Cutting planes from counting electrons and coupling spins: 8 electrons in 7 orbitals of uracil with its O1–C2 bond stretched to 2.85 Å

Uracil (C₄H₄N₂O₂, SMILES O=c1cc[nH]c(=O)[nH]1, with its heavy atoms numbered from the left), with its O1–C2 bond stretched from 1.21 to 2.85 Å. It lies in the xy plane. Bond lengths in Å: C2–N8 1.40. We keep 8 electrons in 7 localized RHF/6-31G orbitals, and freeze the other 50. Filled in the mean field: 1 = σ(C2–N8), 2 = p(O1), 3 = pz(O1), 4 = sp(C2). Empty: 5 = p′(O1), 6 = pz(C2), 7 = σ*(C2–N8).

H = Σ h_pq E_pq + ½ Σ (pq|rs)(E_pq E_rs − δ_qr E_ps), where E_pq = a_p†a_q + b_p†b_q, and a and b annihilate up and down electrons. Our bounds are for this finite model, defined by these rounded integrals, with h_pq = h_qp, (pq|rs) = (qp|rs) = (rs|pq) and all others zero. Repulsion integrals under 2 were replaced by their mean field. All energies are in millihartree.
h11 = −3180, h22 = −3486, h33 = −3486, h44 = −2788, h55 = −3501, h66 = −2340, h77 = −2136, h12 = −1, h14 = −134, h15 = 30, h17 = −150, h27 = −11, h36 = 17, h45 = −117, h47 = −60, h57 = 7
(11|11) = 777, (11|22) = 156, (11|33) = 156, (11|44) = 413, (11|55) = 172, (11|66) = 476, (11|77) = 683, (22|22) = 798, (22|33) = 719, (22|44) = 229, (22|55) = 708, (22|66) = 172, (22|77) = 167, (33|33) = 799, (33|44) = 229, (33|55) = 708, (33|66) = 172, (33|77) = 166, (44|44) = 631, (44|55) = 258, (44|66) = 496, (44|77) = 478, (55|55) = 775, (55|66) = 191, (55|77) = 185, (66|66) = 538, (66|77) = 516, (77|77) = 676
(14|14) = 17, (16|16) = 19, (17|17) = 162, (23|23) = 40, (25|25) = 39, (35|35) = 39, (45|45) = 27, (46|46) = 60, (47|47) = 39, (56|56) = 2, (57|57) = 2, (67|67) = 35
(11|12) = 2, (11|14) = 8, (11|15) = 12, (11|17) = −69, (11|27) = −2, (11|36) = 3, (11|45) = −49, (11|47) = 52, (11|57) = −8, (22|15) = −12, (22|17) = 13, (22|27) = 7, (22|36) = −9, (22|45) = 73, (22|47) = −5, (22|57) = 3, (33|15) = −12, (33|17) = 13, (33|27) = 6, (33|36) = −11, (33|45) = 73, (33|47) = −5, (33|57) = 3, (44|14) = 21, (44|17) = 93, (44|27) = −2, (44|36) = 3, (44|45) = −72, (44|47) = −7, (44|57) = 2, (55|14) = 2, (55|15) = −13, (55|17) = 18, (55|27) = 6, (55|36) = −9, (55|45) = 79, (55|47) = −5, (55|57) = 3, (66|14) = 14, (66|15) = 4, (66|17) = 71, (66|27) = −2, (66|36) = 3, (66|45) = −61, (66|47) = 8, (66|57) = 2, (77|14) = 9, (77|15) = 10, (77|17) = −7, (77|27) = −2, (77|36) = 3, (77|45) = −59, (77|47) = 32, (77|57) = −3
(14|15) = −3, (14|17) = 17, (14|45) = −4, (14|47) = 19, (14|57) = −4, (15|17) = −4, (15|45) = −2, (15|47) = −3, (16|46) = 16, (16|56) = −2, (16|67) = 18, (17|45) = −16, (17|47) = −10, (17|57) = 5, (24|25) = 6, (34|35) = 6, (36|45) = −2, (46|56) = −11, (46|67) = 21, (47|57) = −8, (56|67) = −3

How far can a lower bound on the energy E of the lowest singlet be raised by linear inequalities that can be derived by hand, with no new matrix conditions? The variational 2-RDM (two-electron reduced density matrix) lower bound, or bootstrap, is a semidefinite program. Its unknowns are the one- and two-body moments (expectation values), and it minimizes ⟨H⟩ under conditions that the true state meets. The moments that it finds, the minimizer, need not be those of any state. They can be taken real, and averaged over spin rotations and the changes of orbitals' signs that leave H unchanged. We start with the sum rules ⟨N⟩ = 8, ⟨E_pq N⟩ = 8⟨E_pq⟩ and ⟨S²⟩ = 0, and with ⟨O†O⟩ ≥ 0 for every O that removes two electrons (the P condition), adds two (Q) or moves one (G). At each step we try several further conditions, and keep the cheapest that gains at least nine tenths as much as the best.

For orbital 1, say, α1 = a1†a1, β1 = b1†b1, α1′ = 1 − α1, n1 = E11, m1 = 2 − n1, S1 is its spin, and z1, s1 and d1 project on zero, single and double occupation. A configuration lists the number of electrons in each orbital. The upper bound comes from a truncated configuration-interaction (CI) trial state, here CI in the configurations 2222000, 2202200, 2022200, 2220020, 2211110, 0222002, 2200220, 2020220, 0202202, 0022202, 2212010 and 2220002, at −15429.119. Its main configurations, with their weights rounded down, are 2222000 75.9%, 2202200 11.7%, 2022200 10.6%, 2220020 0.70%, 0222002 0.37%, 2211110 0.16%. We build several such states with the help of full CI, which is affordable here, and pick one with a small error. Full CI also guides the search, by showing how much is left to gain. Numbers are computed in floating point unless they are called proved. Proved bounds are rounded outwards. Unproved energies and gains can be off by 1 in their last digit, as we round them so that they add up. Working uses the printed numbers, an expectation value given without working uses the unrounded moments, and a 0 may be a small number rounded.

Step 1. P, Q and G give −15440.259, which leaves a gap of 11.140. We show a few of the moments, rounded, in units of 10⁻⁴. We mostly pick ones that differ a lot from the trial state's, or that a test below depends on.
moment | meaning | trial state | minimizer
d7 | σ*(C2–N8) doubly occupied | 52 | 78
m4 | holes in sp(C2) | 207 | 1853
m3n5 | holes in pz(O1) times electrons in p′(O1) | 4789 | 5435
S3·S7 | spin correlation of pz(O1) and σ*(C2–N8) | 0 | −28
S4·S5 | spin correlation of sp(C2) and p′(O1) | −10 | −810
S6·S7 | spin correlation of pz(C2) and σ*(C2–N8) | 0 | 35
E54 | an electron from sp(C2) to p′(O1) | 6 | 1383
Against the trial state, the minimizer changes the terms of H that move no electrons by +28.21. Among the others, it saves most on moving an electron from sp(C2) to p′(O1) (−23.02).
With K = n5 + n6 + n7 electrons excited, ⟨K(K − 1)⟩/⟨K⟩ would be 1 for double excitations alone. It is 1.05 in the trial state and 1.28 in the minimizer, whose excitations come in larger bunches.

To find the numbered tests, we scan thousands of simple inequalities at the minimizer, and pick a few that it breaks, favouring short ones with a large estimated gain.

(1) The spin of σ*(C2–N8) can't pair fully with p(O1), pz(O1) and p′(O1) at once. They have spin j ≤ 3/2, and its product with a spin ½ is at least −(j + 1)/2. So S7·(S2 + S3 + S5) ≥ −(5/4) s7.
⟨(5/4) s7 + S2·S7 + S3·S7 + S5·S7⟩ = (5/4)(8) + (−21) + (−28) + (−8) = −47, which is impossible. The trial state gives 0.

(2) X = n5 − m2 − m3, the electrons in p(O1), pz(O1) and p′(O1) less 4, takes integer values, so X² ≥ X.
⟨X⟩ = ⟨n5 − m2 − m3⟩ = 5658 − 1921 − 3075 = 662
⟨X²⟩ = ⟨m2 + m3 + n5 + 2 z2 + 2 z3 + 2 d5 + 2 m2m3 − 2 m2n5 − 2 m3n5⟩ = 1921 + 3075 + 5658 + 2(830) + 2(956) + 2(2285) + 2(1) − 2(3786) − 2(5435) = 356
⟨½X(X − 1)⟩ = ½(356) − ½(662) = −153, which is impossible. The trial state gives 1.4.

(3) The spin of pz(C2) can couple to σ*(C2–N8) only while that holds one electron, and S6·S7 is −¾ in a singlet and ¼ in a triplet. So S6·S7 ≤ ¼ s7.
⟨¼ s7 − S6·S7⟩ = ¼(8) − 35 = −33, which is impossible. The trial state gives 0.

A triangle inequality says that the probabilities of an occupation pattern on three spin orbitals and of its opposite have a nonnegative sum.
A condition's cost is its number of Lagrange multipliers: one for an equation or inequality, and r(r + 1)/2 for each spin block with r rows, which makes 3724 for P, Q and G. Its gain is the rise in the bound when we add it and solve again.
condition | cost | gain
(1) alone | 1 | 0.318
(2) alone | 1 | 0.612
(3) alone | 1 | 0.315
(2) for every choice of orbitals | 35 | 0.612
(3) for every choice of orbitals | 42 | 0.379
all triangle inequalities | 728 | 0.438
We keep (2) alone, and the gap falls to 10.528.

Step 2.
moment | meaning | trial state | minimizer
d7 | σ*(C2–N8) doubly occupied | 52 | 79
S3·S6 | spin correlation of pz(O1) and pz(C2) | −11 | −838
S4·S7 | spin correlation of sp(C2) and σ*(C2–N8) | 0 | 24
S6·S7 | spin correlation of pz(C2) and σ*(C2–N8) | 0 | 35
E54 | an electron from sp(C2) to p′(O1) | 6 | 1617
⟨K(K − 1)⟩/⟨K⟩ is 1.28, against 1.05 in the trial state.

(4) The spin of sp(C2) can couple to σ*(C2–N8) only while that holds one electron. So S4·S7 ≤ ¼ s7.
⟨¼ s7 − S4·S7⟩ = ¼(8) − 24 = −22, which is impossible. The trial state gives 0.

(5) The spin of σ*(C2–N8) can't pair fully with p(O1) and pz(O1) at once. They have spin j ≤ 1. So S7·(S2 + S3) ≥ −s7.
⟨s7 + S2·S7 + S3·S7⟩ = 8 + (−20) + (−28) = −40, which is impossible. The trial state gives 0.

(6) W = S2·S7 − 3 S6·S7 vanishes unless σ*(C2–N8) has an unpaired electron. If only orbital 2 has one too, W ≥ −¾, and if only 6 has, W ≥ −¾. If both have, W is −½ in the quartet and ½ ± ½√13 in the doublets. So, rounding down, W ≥ −(11/8) s7.
⟨(11/8) s7 + S2·S7 − 3 S6·S7⟩ = (11/8)(8) + (−20) − 3(35) = −114, which is impossible. The trial state gives 0.

condition | cost | gain
(4) alone | 1 | 0.179
(5) alone | 1 | 0.160
(6) alone | 1 | 0.283
(4) for every choice of orbitals | 42 | 0.475
(3) for every choice of orbitals | 42 | 0.475
(5) for every choice of orbitals | 105 | 0.421
(6) for every choice of orbitals | 210 | 0.474
all triangle inequalities | 728 | 0.516
We keep (4) for every choice of orbitals, and the gap falls to 10.053.

Step 3.
moment | meaning | trial state | minimizer
m4 | holes in sp(C2) | 207 | 1724
S2·S6 | spin correlation of p(O1) and pz(C2) | 0 | −139
S3·S6 | spin correlation of pz(O1) and pz(C2) | −11 | −810
E54 | an electron from sp(C2) to p′(O1) | 6 | 1596
E54² | a pair from sp(C2) to p′(O1) | 0 | −1845
⟨K(K − 1)⟩/⟨K⟩ is 1.29, against 1.05 in the trial state.

(7) X = α2′ + α3′ + β6 − α6 takes integer values, so X(X − 1) ≥ 0.
⟨½X(X − 1)⟩ = ⟨α6 + α2′α3′ − α2′α6 + α2′β6 − α3′α6 + α3′β6 − α6β6⟩ = 697 + 1 − 95 + 2 − 598 + 58 − 144 = −79, which is impossible. The trial state gives 1.4.

condition | cost | gain
(7) alone | 1 | 0.162
(3) for every choice of orbitals | 42 | 0.000
(7) for every choice of orbitals | 105 | 0.162
all triangle inequalities | 728 | 0.111
The last addition has cut the gain of (3) for every choice of orbitals from 0.475 to 0.000. We keep (7) alone, and the gap falls to 9.891.

One more scan finds no promising inequality that differs much from the earlier tests, so we stop.

Erdahl's T1 condition is ⟨O†O + OO†⟩ ≥ 0 for any sum O of products of three annihilators. The three-body terms cancel. T2 is like T1, but for products of a creator followed by two annihilators. T2′ extends T2 by letting each of its two squares add its own single annihilators, on any of the same orbitals, to O.
These three additions cost 44, and close 11% of the gap. Leaving out each addition in turn would lose 0.767, 0.481 and 0.162. For comparison, P, Q and G would leave 3.978 with all of T1 at a cost of 6958, or 3.371 with all of T2′ at a cost of 74781. On top of all of T2′, our inequalities would still gain 0.565, so it doesn't imply them all.

For the conditions that we kept, the Lagrange multipliers write H as a constant plus terms with nonnegative expectation values (a sum-of-squares certificate, too long to print). Rounding them and the trial state, checking in exact arithmetic and rounding the result outwards proves −15439.011 ≤ E ≤ −15429.118.
Evaluating the certificate in the trial state shows where the remaining gap is, rounded so as to add up: 1.276 in P, 2.948 in Q, 5.651 in G, 0.011 in (2) and 0.005 in (7). The other condition has under 0.001. Full CI gives −15431.244, so 2.125 of the gap is the trial state's own error.